Moment hierarchy for the mixed-field Ising antiferromagnet on the simplex-decorated NbO net, J = (1, 1, 1), g = 3, h = 0.6

Spins 1/2 with Pauli matrices X, Y, Z sit on the infinite NbO net with every site replaced by a fully connected group of sites, one for each of its bonds. Its 3D cell has twelve sites (A1 to A12), and A7(−1,−1,0) is A7 shifted by (−1,−1,0) cells. Each cell's 24 bonds form three symmetry classes:
class 1, J₁ = 1: A1–A3, A1–A4, A2–A3, A2–A4, A5–A6, A5–A8, A6–A7, A7–A8, A9–A10, A9–A12, A10–A11, A11–A12 (making squares)
class 2, J₂ = 1: A1–A2, A3–A4, A5–A7, A6–A8, A9–A11, A10–A12 (making dimers)
class 3, J₃ = 1: A1–A7(−1,−1,0), A2–A5, A3–A9, A4–A11(−1,0,−1), A6–A10(0,1,0), A8–A12(0,0,−1) (making dimers)
H = Σ J ZᵢZⱼ − h Σ Xᵢ − g Σ Zᵢ counts each bond once, with g = 3 and h = 0.6. Bound the ground-state energy per site, e.

Bounds and proved ranges are rounded outwards (lower ends down, upper ends up). Gaps and percentages come from the printed numbers.

Let z₁, z₂, z₃ be the means of ⟨ZZ⟩ over each class, x that of ⟨X⟩ over the sites and m that of ⟨Z⟩ over the sites. Then e = z₁ + 0.5 z₂ + 0.5 z₃ − 0.6 x − 3m. A site's X term anticommutes with its half of its bonds plus its Z term, of norm 5. Their squares add, so e ≥ −√(0.6² + 5²) ≥ −5.0359.

Any state bounds e from above. These repeat a unit along the given cell vectors, perhaps with commuting or disjoint gates on top, so that interval arithmetic can evaluate them on the infinite lattice.
optimized unit | repeated by | e ≤
twelve unentangled spins | (1,0,0) (0,1,0) (0,0,1) | −1.6431
twelve spins with 24 commuting gates exp(−iθSᶻSᶻ), one a bond, in local axes | (1,0,0) (0,1,0) (0,0,1) | −1.6997
one 12-site cluster | (1,0,0) (0,1,0) (0,0,1) | −1.7098
one 12-site cluster joined by three 4-site gates | (1,0,0) (0,1,0) (0,0,1) | −1.7368

The matrix ⟨P†Q⟩ over any list of operators is positive semidefinite in every state. A ground state averaged over symmetries keeps its energy, so entries can be equated under translations and 48 point operations, and many vanish or coincide by spin symmetries and time reversal. Optimizing over the remaining entries, or moments, is a semidefinite program, whose dual certificate is verified in interval arithmetic. The list is centred on A1, with 1 included, and reach is the sum of an operator's sites' distances from the centre, in bonds. For example, with A1, A3, A2, A7(−1,−1,0) as sites 0 to 3, the matrix's real part includes
P \ Q | Z₀ | Z₁ | Z₂ | Z₃ | iY₀
Z₀ | 1 | z₁ | z₂ | z₃ | x
Z₁ | z₁ | 1 | z₁ | ⟨Z₁Z₃⟩ | 0
Z₂ | z₂ | z₁ | 1 | ⟨Z₂Z₃⟩ | 0
Z₃ | z₃ | ⟨Z₁Z₃⟩ | ⟨Z₂Z₃⟩ | 1 | 0
iY₀ | x | 0 | 0 | 0 | 1

rung | operators added (how many) | moments | e ≥ | relative gap to −1.7368 | uncertified z₁, z₂, z₃, x, m | seconds
1 | X, Y, Z to reach 1 (15); H's own bond strings to reach 1 (4) | 33 | −1.7749 | 2.2% | 0.05, 0.05, −0.03, 0.64, 0.48 | <0.1
2 | X, Y, Z to reach 2 (33); H's own bond strings to reach 6 (37) | 242 | −1.7691 | 1.9% | 0.05, 0.05, −0.02, 0.63, 0.48 | <0.1
3 | other Pauli strings on bonds to reach 2 (56) | 612 | −1.7452 | 0.48% | 0.07, 0.07, 0.02, 0.65, 0.49 | 0.3
4 | products of spins two steps apart to reach 2 (81) | 1333 | −1.7434 | 0.38% | 0.07, 0.07, 0.02, 0.65, 0.49 | 2
5 | other Pauli strings on bonds to reach 3 (104); products of spins two steps apart to reach 3 (135); three-spin products to reach 2 (162) | 4016 | −1.7421 | 0.31% | 0.08, 0.08, 0.02, 0.65, 0.49 | 36
Three-spin products live on connected triples.

Starting from rung 4's −1.7434, each group of operators is either dropped or extended by one shell, and the extensions' gains were used to choose rung 5:
operators | e ≥ if dropped | next reach (how many) | moments | e ≥ if extended
X, Y, Z | −1.7688 | 3 (69) | 1905 | −1.7432
H's own bond strings | −1.7440 | 7 (55) | 1663 | −1.7433
other Pauli strings on bonds | −1.7521 | 3 (104) | 2045 | −1.7425
products of spins two steps apart | −1.7452 | 3 (135) | 1738 | −1.7431
three-spin products | absent | 2 (162) | 2015 | −1.7426
Dropping X, Y, Z costs most, 0.0254 or 385% of that rung's gap.

Rung 5 raises the −5.0359 found by hand to −1.7421, with a separate certificate that isn't printed. So −1.7421 ≤ e ≤ −1.7368, which is 0.0937 to 0.0990 below the unentangled state's −1.6431. Diagonalizing 12 sites with periods (1,0,0) (0,1,0) (0,0,1) gives an uncertified −1.7426, which the lower bound rules out for the infinite lattice. Minimizing and maximizing a mean under rung 4 and e ≤ −1.7368 bounds it too.
symmetry-averaged mean | rung 5, uncertified | best trial state | proved range
z₁ | 0.077 | 0.088 | −0.003 to 0.153
z₂ | 0.077 | 0.089 | −0.021 to 0.170
z₃ | 0.020 | 0.040 | not run
x | 0.647 | 0.655 | not run
m | 0.493 | 0.499 | 0.444 to 0.540
ZZ on A1–A9 (2 steps) | 0.307 | not run | 0.217 to 0.405
ZZ on A1–A5 (2 steps) | 0.307 | not run | 0.130 to 0.465
ZZ on A1–A10(−1,0,0) (3 steps) | 0.186 | not run | 0.011 to 0.417
ZZ on A1–A10 (3 steps) | 0.224 | not run | not run
ZZ on A1–A6(0,−1,0) (4 steps) | 0.267 | not run | not run

At other values of g, rung 4 and a state with commuting gates, its repeating unit and angles chosen afresh for each row, give these bounds, beside some of the rung's uncertified means:
g | e ≥ | e ≤ | relative gap | m | ZZ on A1–A9
0 | −1.1095 | −1.0934 | 1.5% | 0.00 | 0.28
1 | −1.1521 | −1.1196 | 2.9% | 0.10 | 0.24
2 | −1.3479 | −1.2902 | 4.5% | 0.29 | 0.22
4 | −2.3341 | −2.3183 | 0.68% | 0.71 | 0.51
5 | −3.1496 | −3.1488 | 0.025% | 0.90 | 0.81
7 | −5.0589 | −5.0588 | 0.0020% | 0.98 | 0.96